Three-index conditions on a few orbitals: oxamide (C₂H₄N₂O₂), (10e, 10o)

The model geometry is planar C2h, with these bond lengths in Å: C1–N1, C2–N2 1.34; C1–O1, C2–O2 1.21; C1–C2 1.54; N1–H1, N2–H4 1.01; N1–H2, N2–H3 1.01. Angles: C2–C1–N1 112°, O1–C1–N1 126°, H1–N1–C1 117°, H2–N1–C1 122°. Dihedrals: N2–C2–C1–N1 180°, C2–C1–N1–H1 0°. H is the Coulomb Hamiltonian of 10 electrons in the 10 natural orbitals of a ¹Ag CASSCF/def2-SVP solution, with 18 inner orbitals (8 ag, 1 bg, 1 au, 8 bu) kept full. This finite model is defined by its integrals in double precision, and its lower bounds say nothing about the continuum.

Orbitals (C2h labels; main atomic weights):
1 (ag): σ(N1–H1, N2–H4); N 2p 46%, H1/H4 1s 30%
2 (bu): σ(N1–H1, N2–H4); N 2p 50%, H1/H4 1s 36%
3 (ag): σ(C1–C2); C 2p 58%, C 2s 25%
4 (au): π(C–O, C–C); O 2p 65%, C 2p 27%
5 (bg): mixed π; O 2p 77%, C 2p 19%
6 (au): π*(C–N, C–O); C 2p 51%, O 2p 33%
7 (bg): π*(C–O, C–C); C 2p 61%, O 2p 21%, non-valence 11%
8 (bu): σ*(C1–C2); C 2p 50%, C 2s 39%
9 (ag): σ*(N1–H1, N2–H4); H1/H4 1s 59%, N 2p 23%
10 (bu): σ*(N1–H1, N2–H4); H1/H4 1s 58%, N 2p 23%

The determinant Φ with occupations |2222200000⟩ lies at −336.4696 hartree. E is H's lowest singlet eigenvalue, in millihartree (mEh) from there, and −E will be called the correlation energy. On which orbitals must T1 and T2′ be imposed to mend the DQG lower bound?

Energy bounds are rounded outwards (lower ones down, upper ones up). The gaps and percentages that follow come from the printed numbers.

⟨H⟩ is linear in the one- and two-electron density matrices (the moments), so its minimum under conditions that every state obeys is a lower bound, here certified in interval arithmetic. The minimizing moments are called the optimum. With annihilators a, occupations n = a†a and their total N, ⟨B†B⟩ ≥ 0 for any linear combination B of monomials aa (D), a†a† (Q) or a†a (G). For aaa (T1) or a†aa (T2), the three-electron terms cancel in ⟨B†B + BB†⟩ ≥ 0. T2′ is ⟨B†B + CC†⟩ ≥ 0, where C is of type a†aa and B adds single annihilators to it. The moments are spin-invariant, and obey the sum rules ⟨X(N − 10)⟩ = ⟨XS_z⟩ = 0 for X = 1 or a†a.

Full CI (4,936 ¹Ag functions) gives a state Ψ with the leading weights |2222200000⟩ 0.923, |2221111000⟩ 0.024, |2222020000⟩ 0.011, |2220220000⟩ 0.0084, |1122200011⟩ 0.0063, |2202200200⟩ 0.0061 and occupations 1.984, 1.984, 1.981, 1.949, 1.944, 0.066, 0.042, 0.018, 0.016, 0.016. Ψ proves E ≤ −108.9636 and is numerically exact, so a lower bound's gap to that is its own slack. DQG gives E ≥ −113.65 in 0.7 s, a gap of 4.6864 mEh, or 4.3% of the correlation energy.

Restricted to k orbitals, T1 and T2′ are matrices with one row for each operator, or k(2k² − k + 1) spin-adapted rows. The DQG optimum, with (uncertified) occupations 1.983, 1.984, 1.979, 1.948, 1.940, 0.070, 0.043, 0.021, 0.016, 0.016, violates them by over 10⁻⁵ on 10 of the 45 pairs, 86 of the 120 triples and 202 of the 210 quadruples of orbitals. An eigenvalue is the least value of a condition's mean square over B with coefficients of norm 1. Each line below adds the conditions on one of the most violated sets to DQG, or on all sets of a size at once, as separate matrices.
orbitals | rows | lowest eigenvalue | E ≥ | DQG gap closed
{1,4} | 14 | −0.0015 | −113.65 | 0%
{4,8} | 14 | −0.0014 | −113.65 | 0%
{1,5,10} | 48 | −0.0034 | −113.65 | 0%
{3,5,8} | 48 | −0.0028 | −113.63 | 0.4%
{5,9,10} | 48 | −0.0026 | −113.65 | 0%
{1,2,9,10} | 116 | −0.0080 | −113.65 | 0%
{3,5,6,8} | 116 | −0.0043 | −113.38 | 5.8%
{4,5,9,10} | 116 | −0.0040 | −113.64 | 0.2%
{1,5,8,10} | 116 | −0.0038 | −113.65 | 0%
all pairs | 630 | – | −113.64 | 0.2%
all triples | 5760 | – | −113.35 | 6.4%

Now grow the best of those quadruples, 3 [σ(C1–C2)], 5 [mixed π], 6 [π*(C–N, C–O)] and 8 [σ*(C1–C2)], by adding each time the orbital that exposes the lowest eigenvalue. The DQG optimum violates T1 on the set. For B = a₈↓a₆↑a₃↑ (braces are anticommutators), {B†, B} = n₃↑n₆↑n₈↓ + (1−n₃↑)(1−n₆↑)(1−n₈↓) = 1 − n₃↑ − n₆↑ − n₈↓ + n₃↑n₆↑ + n₃↑n₈↓ + n₆↑n₈↓ has the mean 0.0016 in Ψ, but −0.0019 in that optimum.
The DQG optimum violates T2′ on the set. For B = a†₅↓a₈↑a₃↓, {B†, B} = n₃↓(1−n₅↓)n₈↑ + (1−n₃↓)n₅↓(1−n₈↑) = n₅↓ − n₃↓n₅↓ + n₃↓n₈↑ − n₅↓n₈↑ has the mean 0.0019 in Ψ, but −0.0012 in that optimum. With 116 rows on {3,5,6,8} (0.6 s), E ≥ −113.38: 5.8% of the DQG gap is closed.

Adding orbital 1, 2, 4, 7, 9 or 10 would expose an eigenvalue of −0.0037, −0.00095, −0.0012, −0.0017, −0.00016 or −0.0019, so 1 [σ(N1–H1, N2–H4)] is next. The previous optimum violates T1 on the enlarged set. Take B₁ = a₈↑a₆↑a₁↑ and B₂ = a₈↑a₆↑a₃↑.
rounded mean of | Ψ | optimum
{B₁†, B₁} = n₁↑n₆↑n₈↑ + (1−n₁↑)(1−n₆↑)(1−n₈↑) = 1 − n₁↑ − n₆↑ − n₈↑ + n₁↑n₆↑ + n₁↑n₈↑ + n₆↑n₈↑ | 0.0069 | 0.0049
{B₂†, B₂} = n₃↑n₆↑n₈↑ + (1−n₃↑)(1−n₆↑)(1−n₈↑) | 0.0012 | 0.0000
{B₁†, B₂} = [n₆↑n₈↑ − (1−n₆↑)(1−n₈↑)]a†₁↑a₃↑ = −(1 − n₆↑ − n₈↑)a†₁↑a₃↑ | 0.0027 | 0.0034
In the last column B₂ has a mean square of about zero, which by Cauchy–Schwarz leaves no room for such a cross term. For B = B₁ − 2B₂, ⟨B†B + BB†⟩ = 0.0049 + 4×0.0000 − 4×0.0034 = −0.0087, against 0.0009 in Ψ.
The previous optimum violates T2′ on the enlarged set. Take B₁ = a†₅↓a₈↑a₁↑ and B₂ = a†₅↓a₈↑a₃↑.
rounded mean of | Ψ | optimum
{B₁†, B₁} = n₁↑(1−n₅↓)n₈↑ + (1−n₁↑)n₅↓(1−n₈↑) = n₅↓ − n₁↑n₅↓ + n₁↑n₈↑ − n₅↓n₈↑ | 0.0070 | 0.0057
{B₂†, B₂} = n₃↑(1−n₅↓)n₈↑ + (1−n₃↑)n₅↓(1−n₈↑) | 0.0015 | 0.0009
{B₁†, B₂} = [(1−n₅↓)n₈↑ − n₅↓(1−n₈↑)]a†₁↑a₃↑ = −(n₅↓ − n₈↑)a†₁↑a₃↑ | 0.0026 | 0.0037
In the last column the cross term's size exceeds the Cauchy–Schwarz limit √(0.0057×0.0009) = 0.0023. For B = B₁ − 2B₂, ⟨B†B + BB†⟩ = 0.0057 + 4×0.0009 − 4×0.0037 = −0.0055, against 0.0026 in Ψ. With 230 rows on {1,3,5,6,8} (0.8 s), E ≥ −112.11: 33% of the DQG gap is closed.

Adding orbital 2, 4, 7, 9 or 10 would expose an eigenvalue of −0.0021, −0.0034, −0.0035, −0.0019 or −0.0024, so 7 [π*(C–O, C–C)] is next. The previous optimum violates T1 on the enlarged set. For B = a₇↑a₆↑a₅↓, {B†, B} = n₅↓n₆↑n₇↑ + (1−n₅↓)(1−n₆↑)(1−n₇↑) = 1 − n₅↓ − n₆↑ − n₇↑ + n₅↓n₆↑ + n₅↓n₇↑ + n₆↑n₇↑ has the mean 0.0002 in Ψ, but −0.0005 in that optimum.
The previous optimum violates T2′ on the enlarged set. For B = a†₇↓a₇↑a₆↑, {B†, B} = n₆↑n₇↑(1−n₇↓) + (1−n₆↑)(1−n₇↑)n₇↓ = n₇↓ + n₆↑n₇↑ − n₆↑n₇↓ − n₇↑n₇↓ has the mean 0.0005 in Ψ, but −0.0010 in that optimum. With 402 rows on {1,3,5,6,7,8} (1.0 s), E ≥ −111.79: 40% of the DQG gap is closed.

Adding orbital 2, 4, 9 or 10 would expose an eigenvalue of −0.0050, −0.0087, −0.0040 or −0.0051, so 4 [π(C–O, C–C)] is next. With 644 rows on {1,3,4,5,6,7,8} (1.6 s), E ≥ −110.522: 67% of the DQG gap is closed.

Adding orbital 2, 9 or 10 would expose an eigenvalue of −0.016, −0.0032 or −0.0093, so 2 [σ(N1–H1, N2–H4)] is next. With 968 rows on {1,2,3,4,5,6,7,8} (3.3 s), E ≥ −109.967: 79% of the DQG gap is closed.

Adding orbital 9 or 10 would expose an eigenvalue of −0.0044 or −0.0039, so 9 [σ*(N1–H1, N2–H4)] is next. With 1,386 rows on {1,2,3,4,5,6,7,8,9} (7.6 s), E ≥ −109.797: 82% of the DQG gap is closed.

Orbital 10 [σ*(N1–H1, N2–H4)] comes last. With 1,910 rows on {1,2,3,4,5,6,7,8,9,10} (15 s), E ≥ −109.0103: 99.0% of the DQG gap is closed, and 0.0467 mEh (0.043% of the correlation energy) is left.

So 7 of the 10 orbitals, with 34% of the rows, bring 67% of what all 10 gain.